Mean-field theory and entanglement in a compass model in a field on a star with four arms

Each site has a spin ½ with Pauli matrices X, Y, Z, and a string is a product of these. Is the lowest energy of a product of single-site states also a lower bound on the lowest eigenvalue E₀?
  (a) H = 2X₁X₂ − 2X₁X₃ − 2Z₁Z₄ + 2Y₁Y₅ − 2X₁ − X₂ − X₃ − X₄ − X₅ − 2Z₁ − Z₂ − 2Z₃ − 2Z₄ − Z₅
  (b) H = 2Y₁Y₂ + 2Z₁Z₃ + 2X₁X₄ + 2X₁X₅ − X₁ − 2X₂ − 2X₃ − 2X₄ − 2X₅

Bounds are rounded outwards (lower ones down, upper ones up). Percentages come from the rounded numbers as printed.

(a) Such a product, with Bloch vectors (xᵢ, yᵢ, zᵢ), has the energy E = 2x₁x₂ − 2x₁x₃ − 2z₁z₄ + 2y₁y₅ − 2x₁ − x₂ − x₃ − x₄ − x₅ − 2z₁ − z₂ − 2z₃ − 2z₄ − z₅. Each vector has length at most 1, so with one Lagrange multiplier for each site,
  L = 6(x₁² + y₁² + z₁²) + (3/2)(x₂² + z₂²) + (7/2)(x₃² + z₃²) + (7/2)(x₄² + z₄²) + (3/2)(x₅² + y₅² + z₅²) ≤ 16,
and completing the squares gives
  2E + L + 22600/2737 = (1/6)(3x₅ − 2)² + (2/3)(3y₁ + y₅)² + (5/6)y₅² + (1/6)(3z₂ − 2)² + (1/6)(3z₅ − 2)² + (1/14)(7x₄ − 2)² + (1/14)(7z₃ − 4)² + (1/6)(4x₁ + 3x₂ − 2)² + (2/3)(3z₁ − z₄ − 1)² + (1/102)(17z₄ − 16)² + (2/15)(5x₁ − 3x₃ − 1)² + (1/230)(23x₃ − 14)².
So every product of single-site states, and every mixture of them, has E ≥ −(16 + 22600/2737)/2 ≥ −12.1287.

Now allow entanglement, and take these blocks side by side (unnormalized, with Z = 1 on ↑):
  3|↑↑⟩ + |↑↓⟩ + |↓↑⟩ + |↓↓⟩ on sites 1 and 5, with ⟨X₁⟩ = ⟨Z₁⟩ = ⟨X₅⟩ = ⟨Z₅⟩ = 2/3, ⟨Y₁Y₅⟩ = −1/3
  5|↑⟩ − |↓⟩ on site 2, with ⟨X₂⟩ = −5/13, ⟨Z₂⟩ = 12/13
  2|↑⟩ + |↓⟩ on site 3, with ⟨X₃⟩ = 4/5, ⟨Z₃⟩ = 3/5
  6|↑⟩ + |↓⟩ on site 4, with ⟨X₄⟩ = 12/37, ⟨Z₄⟩ = 35/37
A term's mean is the product of its parts' means in the blocks. This gives ⟨H⟩ = 2·(2/3)·(−5/13) − 2·(2/3)·(4/5) − 2·(2/3)·(35/37) + 2·(−1/3) − 2·(2/3) + 5/13 − 4/5 − 12/37 − 2/3 − 2·(2/3) − 12/13 − 2·(3/5) − 2·(35/37) − 2/3 ≤ −12.2620. That is 1.1% deeper than the bound on products. So mean-field theory gives no lower bound, and every ground state is entangled.

On any set of mutually anticommuting strings P, Σ⟨P⟩² ≤ 1, because the operator Σ⟨P⟩P has the mean Σ⟨P⟩² and squares to that same number. These inequalities can be added with weights. The weighted sets
  2 × {X₂, Z₂}
  2 × {X₃, Z₃}
  2 × {X₁X₃, Z₃}
  3 × {X₄, Z₄}
  3 × {X₁X₂, Z₁Z₄, Y₁Y₅}
  1 × {X₁X₂, Y₁Y₅, Z₁}
  2 × {X₁X₃, Z₁Z₄, Y₁Y₅}
  4 × {Y₁Y₅, X₁, Z₁}
  2 × {Y₁Y₅, X₅, Z₅}
add up to 4⟨X₁X₂⟩² + 4⟨X₁X₃⟩² + 5⟨Z₁Z₄⟩² + 12⟨Y₁Y₅⟩² + 4⟨X₁⟩² + 2⟨X₂⟩² + 2⟨X₃⟩² + 3⟨X₄⟩² + 2⟨X₅⟩² + 5⟨Z₁⟩² + 2⟨Z₂⟩² + 4⟨Z₃⟩² + 3⟨Z₄⟩² + 2⟨Z₅⟩² ≤ 21. By Cauchy–Schwarz, with each squared coupling divided by its coefficient in that sum,
  ⟨H⟩² ≤ 21·(4/4 + 4/4 + 4/5 + 4/12 + 4/4 + 1/2 + 1/2 + 1/3 + 1/2 + 4/5 + 1/2 + 4/4 + 4/3 + 1/2) = 2121/10,
so all states have ⟨H⟩ ≥ −14.5637.

Hence −14.5637 ≤ E₀ ≤ −12.2620, a gap of 19% of the trial energy's depth below the spectrum's mean (at 0). Numerically (uncertified) E₀ ≈ −12.5628, so the lower bound has 87% of the slack.

(b) Here E = 2y₁y₂ + 2z₁z₃ + 2x₁x₄ + 2x₁x₅ − x₁ − 2x₂ − 2x₃ − 2x₄ − 2x₅. With
  L = 3(x₁² + y₁² + z₁²) + 2(x₂² + y₂²) + 2(x₃² + z₃²) + 4x₄² + 4x₅² ≤ 15,
we have
  2E + L + 7 = 2(x₂ − 1)² + 2(x₃ − 1)² + 2(y₁ + y₂)² + y₁² + 2(z₁ + z₃)² + z₁² + (x₁ + 2x₄ − 1)² + 2(x₁ + x₅)² + 2(x₅ − 1)².
So every product of single-site states has E ≥ −(15 + 7)/2 = −11.

Now allow entanglement, and take these blocks side by side:
  2|↑↑↑⟩ + 3|↑↑↓⟩ + 3|↑↓↑⟩ + 4|↑↓↓⟩ − 4|↓↑↑⟩ − 3|↓↑↓⟩ − 3|↓↓↑⟩ − 2|↓↓↓⟩ on sites 1, 2 and 3, with ⟨X₁⟩ = −17/19, ⟨X₂⟩ = ⟨X₃⟩ = 18/19, ⟨Y₁Y₂⟩ = ⟨Z₁Z₃⟩ = −6/19
  |↑⟩ + |↓⟩ on site 4, with ⟨X₄⟩ = 1
  |↑⟩ + |↓⟩ on site 5, with ⟨X₅⟩ = 1
This gives ⟨H⟩ = 2·(−6/19) + 2·(−6/19) + 2·(−17/19) + 2·(−17/19) + 17/19 − 2·(18/19) − 2·(18/19) − 2 − 2 = −223/19 ≤ −11.7368. That is 6.7% deeper than the bound on products, so the ground state is entangled.

The weighted sets
  2 × {Y₁Y₂, X₂}
  1 × {Y₁Y₂, Z₁Z₃, X₁}
  2 × {Z₁Z₃, X₃}
  2 × {X₄}
  2 × {Y₁Y₂, Z₁Z₃, X₁X₄}
  2 × {X₅}
  2 × {Y₁Y₂, Z₁Z₃, X₁X₅}
add up to 7⟨Y₁Y₂⟩² + 7⟨Z₁Z₃⟩² + 2⟨X₁X₄⟩² + 2⟨X₁X₅⟩² + ⟨X₁⟩² + 2⟨X₂⟩² + 2⟨X₃⟩² + 2⟨X₄⟩² + 2⟨X₅⟩² ≤ 13. By Cauchy–Schwarz,
  ⟨H⟩² ≤ 13·(4/7 + 4/7 + 4/2 + 4/2 + 1 + 4/2 + 4/2 + 4/2 + 4/2) = 1287/7,
so all states have ⟨H⟩ ≥ −13.5594.

Hence −13.5594 ≤ E₀ ≤ −11.7368, a gap of 16% of the trial energy's depth below the spectrum's mean (at 0). Numerically E₀ ≈ −11.7446, so the lower bound has over 99% of the slack.